Which occupied and virtual blocks of T1 and T2 matter: 8 electrons in 7 orbitals of the nitrate ion with its O1–N, N–O3 and N–O4 bonds stretched to 2.25 Å

The nitrate ion (NO₃⁻, SMILES O=[N+]([O-])[O-], with its heavy atoms numbered from the left), with its O1–N, N–O3 and N–O4 bonds stretched from 1.24 to 2.25 Å. It lies in the xz plane. We keep 8 electrons in 7 localized RHF/6-31G orbitals, and freeze the other 24. Filled in the mean field: 1 = s(O3), 2 = σ(O1–N), 3 = px(N), 4 = py(O1). Empty: 5 = σ*(O1–N), 6 = σ*(N–O3), 7 = σ*(N–O4).

H = Σ h_pq E_pq + ½ Σ (pq|rs)(E_pq E_rs − δ_qr E_ps), where E_pq = a_p†a_q + b_p†b_q, and a and b annihilate up and down electrons. Our bounds are for this finite model, defined by these rounded integrals, with h_pq = h_qp, (pq|rs) = (qp|rs) = (rs|pq) and all others zero. Repulsion integrals under 10 were replaced by their mean field. All energies are in millihartree.
h11 = −3042, h22 = −2715, h33 = −2636, h44 = −2356, h55 = −2453, h66 = −2439, h77 = −1449, h12 = 33, h13 = −58, h16 = 161, h23 = 68, h25 = 91, h26 = 48, h27 = 202, h36 = −79, h37 = 365, h56 = −21, h57 = −41, h67 = 13
(11|11) = 793, (11|22) = 229, (11|33) = 268, (11|44) = 134, (11|55) = 148, (11|66) = 713, (11|77) = 148, (22|22) = 541, (22|33) = 485, (22|44) = 282, (22|55) = 352, (22|66) = 289, (22|77) = 289, (33|33) = 541, (33|44) = 209, (33|55) = 269, (33|66) = 331, (33|77) = 331, (44|44) = 783, (44|55) = 665, (44|66) = 148, (44|77) = 148, (55|55) = 708, (55|66) = 173, (55|77) = 173, (66|66) = 708, (66|77) = 173, (77|77) = 708
(13|13) = 12, (16|16) = 139, (23|23) = 28, (25|25) = 95, (26|26) = 27, (27|27) = 27, (36|36) = 73, (37|37) = 73, (45|45) = 36
(11|23) = −34, (11|25) = −30, (11|26) = 77, (11|27) = −11, (11|36) = −134, (11|37) = −29, (11|56) = −10, (11|67) = 10, (22|16) = −33, (22|25) = −96, (22|26) = −59, (22|27) = −59, (22|36) = 85, (22|37) = −85, (22|56) = 20, (22|57) = 20, (22|67) = −16, (33|16) = −37, (33|25) = −106, (33|26) = −42, (33|27) = −42, (33|36) = 89, (33|37) = −89, (33|56) = 17, (33|57) = 17, (33|67) = −21, (44|16) = −11, (44|25) = 140, (44|26) = −19, (44|27) = −19, (44|36) = 24, (44|37) = −24, (55|16) = −14, (55|25) = 123, (55|26) = −29, (55|27) = −29, (55|36) = 40, (55|37) = −40, (66|16) = −17, (66|23) = −36, (66|25) = −49, (66|26) = 61, (66|27) = −20, (66|36) = −106, (66|37) = −45, (77|16) = −14, (77|23) = 36, (77|25) = −49, (77|26) = −20, (77|27) = 61, (77|36) = 45, (77|37) = 106
(12|16) = 23, (13|16) = −39, (23|35) = −10, (24|45) = 12, (25|26) = 16, (25|27) = 16, (25|36) = −26, (25|37) = 26, (25|56) = −12, (25|57) = −12, (26|36) = −39, (26|37) = 12, (27|36) = −12, (27|37) = 39, (36|37) = −24, (36|67) = −11, (37|67) = 11

We want the energy E of the lowest singlet to within 2, using only some blocks of the three-index conditions. A block takes each factor from one class of the mean field's orbitals: occupied (o), {1,2,3,4}; virtual (v), {5,6,7}. The variational 2-RDM (two-electron reduced density matrix) lower bound, or bootstrap, is a semidefinite program. Its unknowns are the one- and two-body moments (expectation values), and it minimizes ⟨H⟩ under conditions that the true state meets. The moments that it finds, the minimizer, need not be those of any state. They can be taken real, and averaged over spin rotations and the changes of orbitals' signs that leave H unchanged. We start with the sum rules ⟨N⟩ = 8, ⟨E_pq N⟩ = 8⟨E_pq⟩ and ⟨S²⟩ = 0, and with ⟨O†O⟩ ≥ 0 for every O that removes two electrons (the P condition), adds two (Q) or moves one (G). At each step we try further conditions, shortlist them, and from that list keep the cheapest that meets the target, or else the cheapest that gains at least nine tenths as much as the best. A new block can be a matrix of its own, or share one with other blocks, which adds the entries between them. If it joins the last matrix that we kept, we count only the rise in cost.

For orbital 1, say, α1 = a1†a1, β1 = b1†b1, α1′ = 1 − α1, n1 = E11, m1 = 2 − n1, and S1 is its spin. A configuration lists the number of electrons in each orbital. The upper bound comes from a trial state, here the lowest singlet eigenvector, at −12560.70. Its main configurations, with their weights rounded down, are 2222000 83.7%, 2220200 7.6%, 2022200 0.86%, 0222020 0.68%, 2202002 0.64%, 2212001 0.54%. Numbers are computed in floating point unless they are called proved. Proved bounds are rounded outwards. Unproved energies and gains can be off by 1 in their last digit, as we round them so that they add up. Working uses the printed numbers, an expectation value given without working uses the unrounded moments, and a 0 may be a small number rounded.

Step 1. P, Q and G give −12590.61, which leaves a gap of 29.91. We show a few of the moments, rounded, in units of 10⁻³. We mostly pick ones that differ a lot from the trial state's, or that a test below depends on.
moment | meaning | trial state | minimizer
m2 | holes in σ(O1–N) | 64 | 222
n5 | electrons in σ*(O1–N) | 212 | 413
m2m4 | holes in σ(O1–N) times holes in py(O1) | 9 | 207
m2n7 | holes in σ(O1–N) times electrons in σ*(N–O4) | 34 | 155
S2·S7 | spin correlation of σ(O1–N) and σ*(N–O4) | −5 | 17
E52 | an electron from σ(O1–N) to σ*(O1–N) | 38 | 107
E52² | a pair from σ(O1–N) to σ*(O1–N) | −168 | −383
Against the trial state, the minimizer changes the terms of H that move no electrons by +54.3. Among the others, it saves most on moving an electron from σ(O1–N) to σ*(O1–N) (−34.0), then a pair from σ(O1–N) to σ*(O1–N) (−20.4).
With K = n5 + n6 + n7 electrons excited, ⟨K(K − 1)⟩/⟨K⟩ would be 1 for double excitations alone. It is 1.17 in the trial state and 1.84 in the minimizer, whose excitations come in larger bunches.

To find the numbered tests, we scan thousands of simple three-index inequalities at the minimizer, and pick a few that it breaks, favouring short ones with a large estimated gain.

Erdahl's T2 condition is ⟨O†O + OO†⟩ ≥ 0 for any sum O of products of a creator followed by two annihilators. The three-body terms cancel.
(1) This tests the amplitude for moving a pair from σ(O1–N) to σ*(O1–N) with the T2 operators u = b2†a4a5, v = b2†a2a4 and w = b5†a2a4, writing (u,v) for ⟨u†v + vu†⟩.
(u,u) = ⟨β2′α4α5 + β2α4′α5′⟩ = ⟨α4′ − β2′α4′ + β2′α5 − α4′α5⟩ = 153 − 65 + 64 − 124 = 28
(v,v) = ⟨α2β2′α4 + α2′β2α4′⟩ = ⟨β2′ − α2′β2′ + α2′α4′ − β2′α4′⟩ = 111 − 64 + 39 − 65 = 21
(w,w) = ⟨α2α4β5′ + α2′α4′β5⟩ = ⟨1 − α2′ − α4′ − β5 + α2′α4′ + α2′β5 + α4′β5⟩ = 1000 − 111 − 153 − 207 + 39 + 64 + 134 = 766
(u,v) = ⟨−a5†a2β2′ + a5†a2α4′⟩ = −(−39) + 1 = 40
(u,w) = ⟨a5†b5†b2a2⟩ = −192
(v,w) = ⟨−b5†b2 + b5†b2α2′ + b5†b2α4′⟩ = −53 + (−39) + 12 = −80
For O = 5u − 3v + w, (O,O) = 25(28) + 9(21) + 766 − 30(40) + 10(−192) − 6(−80) = −985, which is impossible. The trial state gives 365.

T1 is like T2, but for products of three annihilators.
(2) This tests the amplitude for moving an electron from σ*(N–O3) to σ*(N–O4) with the T1 operators u = a2a3b7, v = b2a3a6 and w = b2a3a7.
(u,u) = ⟨α2α3β7 + α2′α3′β7′⟩ = ⟨β7 + α2′α3′ − α2′β7 − α3′β7⟩ = 66 + 11 − 44 − 24 = 9
(v,v) = ⟨β2α3α6 + β2′α3′α6′⟩ = ⟨α6 + β2′α3′ − β2′α6 − α3′α6⟩ = 61 + 14 − 39 − 28 = 8
(w,w) = ⟨β2α3α7 + β2′α3′α7′⟩ = ⟨α7 + β2′α3′ − β2′α7 − α3′α7⟩ = 66 + 14 − 44 − 31 = 5
(u,v) = ⟨−a2†b7†b2a6⟩ = −5
(u,w) = ⟨−a2†b7†b2a7⟩ = 11
(v,w) = ⟨a7†a6 − a7†a6β2′ − a7†a6α3′⟩ = −2 − (−2) − (−17) = 17
For O = u + v − w, (O,O) = 9 + 8 + 5 + 2(−5) − 2(11) − 2(17) = −44, which is impossible. The trial state gives 20.9.

A condition's cost is its number of Lagrange multipliers: one for an equation or inequality, and r(r + 1)/2 for each spin block with r rows, which makes 3724 for P, Q and G. Its least eigenvalue is that of its matrix at the current minimizer, in the moments' units, with a row for each distinct product of operators. Its gain is the rise in the bound when we add it and solve again.
condition | cost | least eigenvalue | gain
T1 on ooo | 220 | 727 | 0.00
T1 on oov | 1347 | −23 | 2.37
T1 on ovv | 744 | −11 | 0.61
T1 on vvv | 37 | 729 | 0.00
T2 on o†oo | 2380 | −16 | 0.29
T2 on o†ov | 5832 | −18 | 0.91
T2 on o†vv | 744 | 705 | 0.00
T2 on v†oo | 1347 | 731 | 0.00
T2 on v†ov | 3294 | −11 | 0.60
T2 on v†vv | 423 | 5.6 | 0.00
We keep T1 on oov, and the gap falls to 27.54.

Step 2.
moment | meaning | trial state | minimizer
m2 | holes in σ(O1–N) | 64 | 232
n5 | electrons in σ*(O1–N) | 212 | 409
m2m4 | holes in σ(O1–N) times holes in py(O1) | 9 | 187
m4n5 | holes in py(O1) times electrons in σ*(O1–N) | 355 | 493
E52 | an electron from σ(O1–N) to σ*(O1–N) | 38 | 100
⟨K(K − 1)⟩/⟨K⟩ is 1.73, against 1.17 in the trial state.

(3) This tests the amplitude for moving a pair from σ(O1–N) to σ*(O1–N) with the T1 operators u = a4a5b5, v = b2a4a5 and w = a2b2a4.
(u,u) = ⟨α4α5β5 + α4′α5′β5′⟩ = ⟨α4′ − α4′α5 − α4′β5 + α5β5⟩ = 150 − 121 − 125 + 119 = 23
(v,v) = ⟨β2α4α5 + β2′α4′α5′⟩ = ⟨α5 + β2′α4′ − β2′α5 − α4′α5⟩ = 205 + 56 − 60 − 121 = 80
(w,w) = ⟨α2β2α4 + α2′β2′α4′⟩ = ⟨1 − α2′ − β2′ − α4′ + α2′β2′ + α2′α4′ + β2′α4′⟩ = 1000 − 116 − 116 − 150 + 57 + 38 + 56 = 769
(u,v) = ⟨−b5†b2α4′ + b5†b2α5⟩ = −17 + (−35) = −52
(u,w) = ⟨a5†b5†b2a2⟩ = −169
(v,w) = ⟨a5†a2 − a5†a2β2′ − a5†a2α4′⟩ = 50 − (−43) − 1 = 92
For O = 6u + 2v + w, (O,O) = 36(23) + 4(80) + 769 + 24(−52) + 12(−169) + 4(92) = −991, which is impossible. The trial state gives 199.

(4) This tests the amplitude for moving an electron from σ(O1–N) to σ*(O1–N) with the T2 operators u = b2†a4a5, v = b2†a2a4 and w = b4†a2a5.
(u,u) = ⟨β2′α4α5 + β2α4′α5′⟩ = ⟨α4′ − β2′α4′ + β2′α5 − α4′α5⟩ = 150 − 56 + 60 − 121 = 33
(v,v) = ⟨α2β2′α4 + α2′β2α4′⟩ = ⟨β2′ − α2′β2′ + α2′α4′ − β2′α4′⟩ = 116 − 57 + 38 − 56 = 41
(w,w) = ⟨α2β4′α5 + α2′β4α5′⟩ = ⟨α2′ − α2′β4′ − α2′α5 + β4′α5⟩ = 116 − 56 − 105 + 125 = 80
(u,v) = ⟨−a5†a2β2′ + a5†a2α4′⟩ = −(−43) + 1 = 44
(u,w) = ⟨−a4†b4†b2a2⟩ = −42
(v,w) = ⟨−a5†b2†b4a4⟩ = −10
For O = 3u − 2v + w, (O,O) = 9(33) + 4(41) + 80 − 12(44) + 6(−42) − 4(−10) = −199, which is impossible. The trial state gives 35.

From here on we list a block on its own only if its least eigenvalue is negative, and among the six lowest for single blocks. We try only a few shared matrices: up to five that add a block to the last matrix that we kept and, from step 3, up to two that pair new blocks of the other type, T1 or T2. Where there are more to choose from, we compare their least eigenvalues, and favour low ones. We solve with 12 conditions, and list 7.
condition | cost | least eigenvalue | gain
T1 on ovv | 744 | −11 | 0.62
T2 on o†oo | 2380 | −4.5 | 0.10
T2 on o†ov | 5832 | −7.8 | 0.38
T2 on v†ov | 3294 | −6.3 | 0.14
T1 on oov and ooo in one matrix | 1252 | −7.2 | 0.65
T1 on oov and ovv in one matrix | 2688 | −28 | 6.52
T1 on oov and vvv in one matrix | 439 | −8.3 | 0.60
We keep T1 on oov and ovv in one matrix, and the gap falls to 21.02.

Step 3.
moment | meaning | trial state | minimizer
m2 | holes in σ(O1–N) | 64 | 171
n5 | electrons in σ*(O1–N) | 212 | 379
m4n5 | holes in py(O1) times electrons in σ*(O1–N) | 355 | 497
E52 | an electron from σ(O1–N) to σ*(O1–N) | 38 | 89
E52² | a pair from σ(O1–N) to σ*(O1–N) | −168 | −316
⟨K(K − 1)⟩/⟨K⟩ is 1.81, against 1.17 in the trial state.

(5) This tests the amplitude for moving a pair from σ(O1–N) to σ*(O1–N) with the T1 operators u = a4a5b5, v = a2a4b5 and w = a2b2a4.
(u,u) = ⟨α4α5β5 + α4′α5′β5′⟩ = ⟨α4′ − α4′α5 − α4′β5 + α5β5⟩ = 141 − 122 − 126 + 129 = 22
(v,v) = ⟨α2α4β5 + α2′α4′β5′⟩ = ⟨β5 + α2′α4′ − α2′β5 − α4′β5⟩ = 190 + 35 − 49 − 126 = 50
(w,w) = ⟨α2β2α4 + α2′β2′α4′⟩ = ⟨1 − α2′ − β2′ − α4′ + α2′β2′ + α2′α4′ + β2′α4′⟩ = 1000 − 85 − 85 − 141 + 47 + 35 + 39 = 810
(u,v) = ⟨a5†a2α4′ − a5†a2β5⟩ = 6 − (−21) = 27
(u,w) = ⟨a5†b5†b2a2⟩ = −158
(v,w) = ⟨−b5†b2 + b5†b2α2′ + b5†b2α4′⟩ = −45 + (−26) + 10 = −61
For O = 6u − 2v + w, (O,O) = 36(22) + 4(50) + 810 − 24(27) + 12(−158) − 4(−61) = −498, which is impossible. The trial state gives 199.

(6) This tests the amplitude for moving a pair from σ(O1–N) to σ*(O1–N) with the T2 operators u = b2†a4a5, v = b5†a4a5 and w = b5†a2a4.
(u,u) = ⟨β2′α4α5 + β2α4′α5′⟩ = ⟨α4′ − β2′α4′ + β2′α5 − α4′α5⟩ = 28
(v,v) = ⟨α4α5β5′ + α4′α5′β5⟩ = ⟨α5 − α4′α5 + α4′β5 − α5β5⟩ = 65
(w,w) = ⟨α2α4β5′ + α2′α4′β5⟩ = ⟨1 − α2′ − α4′ − β5 + α2′α4′ + α2′β5 + α4′β5⟩ = 794
(u,v) = ⟨b5†b2α4′ − b5†b2α5⟩ = 32
(u,w) = ⟨a5†b5†b2a2⟩ = −158
(v,w) = ⟨−a5†a2 + a5†a2α4′ + a5†a2β5⟩ = −60
For O = 6u − 2v + w, (O,O) = 36(28) + 4(65) + 794 − 24(32) + 12(−158) − 4(−60) = −362, which is impossible. The trial state gives 286.

We solve with 12 conditions, and list 7.
condition | cost | least eigenvalue | gain
T2 on o†oo | 2380 | −2.3 | 0.03
T2 on o†ov | 5832 | −6.5 | 0.10
T2 on v†ov | 3294 | −7.7 | 0.11
T1 on oov, ovv and ooo in one matrix | 2020 | −24 | 5.36
T1 on oov, ovv and vvv in one matrix | 739 | −17 | 0.88
T2 on o†ov and v†oo in one matrix | 12651 | −25 | 0.75
T2 on o†oo and o†vv in one matrix | 5716 | −15 | 0.27
We keep T1 on oov, ovv and ooo in one matrix, and the gap falls to 15.66.

Step 4. The unit is now 10⁻⁴.
moment | meaning | trial state | minimizer
n5 | electrons in σ*(O1–N) | 2124 | 4204
m2m4 | holes in σ(O1–N) times holes in py(O1) | 92 | 1338
m4n5 | holes in py(O1) times electrons in σ*(O1–N) | 3554 | 5791
S3·S4 | spin correlation of px(N) and py(O1) | 0 | −469
E52 | an electron from σ(O1–N) to σ*(O1–N) | 378 | 964
Against the trial state, the minimizer changes the terms of H that move no electrons by +30.0. Among the others, it saves most on moving an electron from σ(O1–N) to σ*(O1–N) (−25.9), then a pair from σ(O1–N) to σ*(O1–N) (−8.1).
⟨K(K − 1)⟩/⟨K⟩ is 1.70, against 1.17 in the trial state.

(7) This tests the amplitude for moving an electron from σ(O1–N) to σ*(O1–N) with the T2 operators u = b2†a4a5, v = b2†a2a4 and w = b4†a2a5.
(u,u) = ⟨β2′α4α5 + β2α4′α5′⟩ = ⟨α4′ − β2′α4′ + β2′α5 − α4′α5⟩ = 1629 − 384 + 445 − 1432 = 258
(v,v) = ⟨α2β2′α4 + α2′β2α4′⟩ = ⟨β2′ − α2′β2′ + α2′α4′ − β2′α4′⟩ = 769 − 367 + 285 − 384 = 303
(w,w) = ⟨α2β4′α5 + α2′β4α5′⟩ = ⟨α2′ − α2′β4′ − α2′α5 + β4′α5⟩ = 769 − 384 − 731 + 1464 = 1118
(u,v) = ⟨−a5†a2β2′ + a5†a2α4′⟩ = −(−255) + 67 = 322
(u,w) = ⟨−a4†b4†b2a2⟩ = −321
(v,w) = ⟨−a5†b2†b4a4⟩ = −114
For O = 5u − 4v + w, (O,O) = 25(258) + 16(303) + 1118 − 40(322) + 10(−321) − 8(−114) = −2762, which is impossible. The trial state gives 910.

We solve with 10 conditions, and list 6.
condition | cost | least eigenvalue | gain
T2 on o†oo | 2380 | −34 | 0.08
T2 on o†ov | 5832 | −121 | 0.21
T2 on v†ov | 3294 | −22 | 0.00
T1 on oov, ovv, ooo and vvv in one matrix | 903 | −158 | 0.80
T2 on o†ov and v†oo in one matrix | 12651 | −222 | 0.64
T2 on o†oo and o†vv in one matrix | 5716 | −159 | 0.31
We keep T1 on oov, ovv, ooo and vvv in one matrix, and the gap falls to 14.86.

Step 5. The unit is now 10⁻³.
moment | meaning | trial state | minimizer
m4 | holes in py(O1) | 179 | 325
n5 | electrons in σ*(O1–N) | 212 | 418
m3m4 | holes in px(N) times holes in py(O1) | 23 | 161
S3·S4 | spin correlation of px(N) and py(O1) | 0 | −49
E52 | an electron from σ(O1–N) to σ*(O1–N) | 38 | 97
⟨K(K − 1)⟩/⟨K⟩ is 1.58, against 1.17 in the trial state.

(8) This tests the amplitude for moving an electron from σ*(N–O3) to σ*(N–O4) with the T2 operators u = b4†a3a6 and v = b4†a3a7.
(u,u) = ⟨α3β4′α6 + α3′β4α6′⟩ = ⟨α3′ − α3′β4′ − α3′α6 + β4′α6⟩ = 64 − 57 − 22 + 17 = 2
(v,v) = ⟨α3β4′α7 + α3′β4α7′⟩ = ⟨α3′ − α3′β4′ − α3′α7 + β4′α7⟩ = 64 − 57 − 30 + 16 = −7, which is already impossible
(u,v) = ⟨−a7†a6α3′ + a7†a6β4′⟩ = −(−14) + (−3) = 11
For O = u − v, (O,O) = 2 + (−7) − 2(11) = −27, which is impossible. The trial state gives 6.9.

We solve with 8 conditions, and list 4.
condition | cost | least eigenvalue | gain
T2 on o†oo | 2380 | −3.5 | 0.08
T2 on o†ov | 5832 | −13 | 0.25
T2 on o†ov and o†vv in one matrix | 10608 | −13 | 0.26
T2 on o†oo and o†ov in one matrix | 15508 | −13 | 1.00
We keep T2 on o†oo and o†ov in one matrix, and the gap falls to 13.86.

Step 6.
moment | meaning | trial state | minimizer
m2 | holes in σ(O1–N) | 64 | 155
m4 | holes in py(O1) | 179 | 330
n5 | electrons in σ*(O1–N) | 212 | 427
E52 | an electron from σ(O1–N) to σ*(O1–N) | 38 | 83
E52² | a pair from σ(O1–N) to σ*(O1–N) | −168 | −245
⟨K(K − 1)⟩/⟨K⟩ is 1.56, against 1.17 in the trial state.

We solve with 8 conditions, and list 4.
condition | cost | least eigenvalue | gain
T2 on o†oo, o†ov and o†vv in one matrix | 7368 | −7.9 | 0.20
T2 on o†oo, o†ov and v†oo in one matrix | 10323 | −11 | 0.53
T2 on o†oo, o†ov and v†ov in one matrix | 17406 | −14 | 4.76
T2 on o†oo, o†ov and v†vv in one matrix | 5391 | −0.69 | 0.02
We keep T2 on o†oo, o†ov and v†ov in one matrix, and the gap falls to 9.10.

Step 7. The unit is now 10⁻⁴.
moment | meaning | trial state | minimizer
m4 | holes in py(O1) | 1792 | 3001
n5 | electrons in σ*(O1–N) | 2124 | 3708
S4·S7 | spin correlation of py(O1) and σ*(N–O4) | 0 | −335
E52 | an electron from σ(O1–N) to σ*(O1–N) | 378 | 635
E63 | an electron from px(N) to σ*(N–O3) | −347 | −150
Against the trial state, the minimizer changes the terms of H that move no electrons by +35.3. Among the others, it saves most on moving an electron from σ(O1–N) to σ*(O1–N) (−26.9).
⟨K(K − 1)⟩/⟨K⟩ is 1.43, against 1.17 in the trial state.

We solve with 6 conditions, and list 3.
condition | cost | least eigenvalue | gain
T2 on o†oo, o†ov, v†ov and o†vv in one matrix | 10392 | −27 | 1.08
T2 on o†oo, o†ov, v†ov and v†oo in one matrix | 14427 | −77 | 1.32
T2 on o†oo, o†ov, v†ov and v†vv in one matrix | 7659 | −16 | 0.57
We keep T2 on o†oo, o†ov, v†ov and v†oo in one matrix, and the gap falls to 7.78.

We stop here, at our limit of seven steps.

T2′ extends T2 by letting each of its two squares add its own single annihilators, on any of the same orbitals, to O.
These seven additions cost 54299, and fall short of the target. Leaving out each matrix in turn would lose 5.48 and 7.08. For comparison, P, Q and G would leave 14.86 with all of T1 at a cost of 6958, or 7.36 with all of T2′ at a cost of 74781.

For the conditions that we kept, the Lagrange multipliers write H as a constant plus terms with nonnegative expectation values (a sum-of-squares certificate, too long to print). Rounding them and the trial state, checking in exact arithmetic and rounding the result outwards proves −12568.49 ≤ E ≤ −12560.70.
Evaluating the certificate in the trial state shows where the remaining gap is, rounded so as to add up: 0.10 in P, 0.59 in Q, 1.58 in G, 1.45 in T1 on oov, ovv, ooo and vvv in one matrix and 4.06 in T2 on o†oo, o†ov, v†ov and v†oo in one matrix.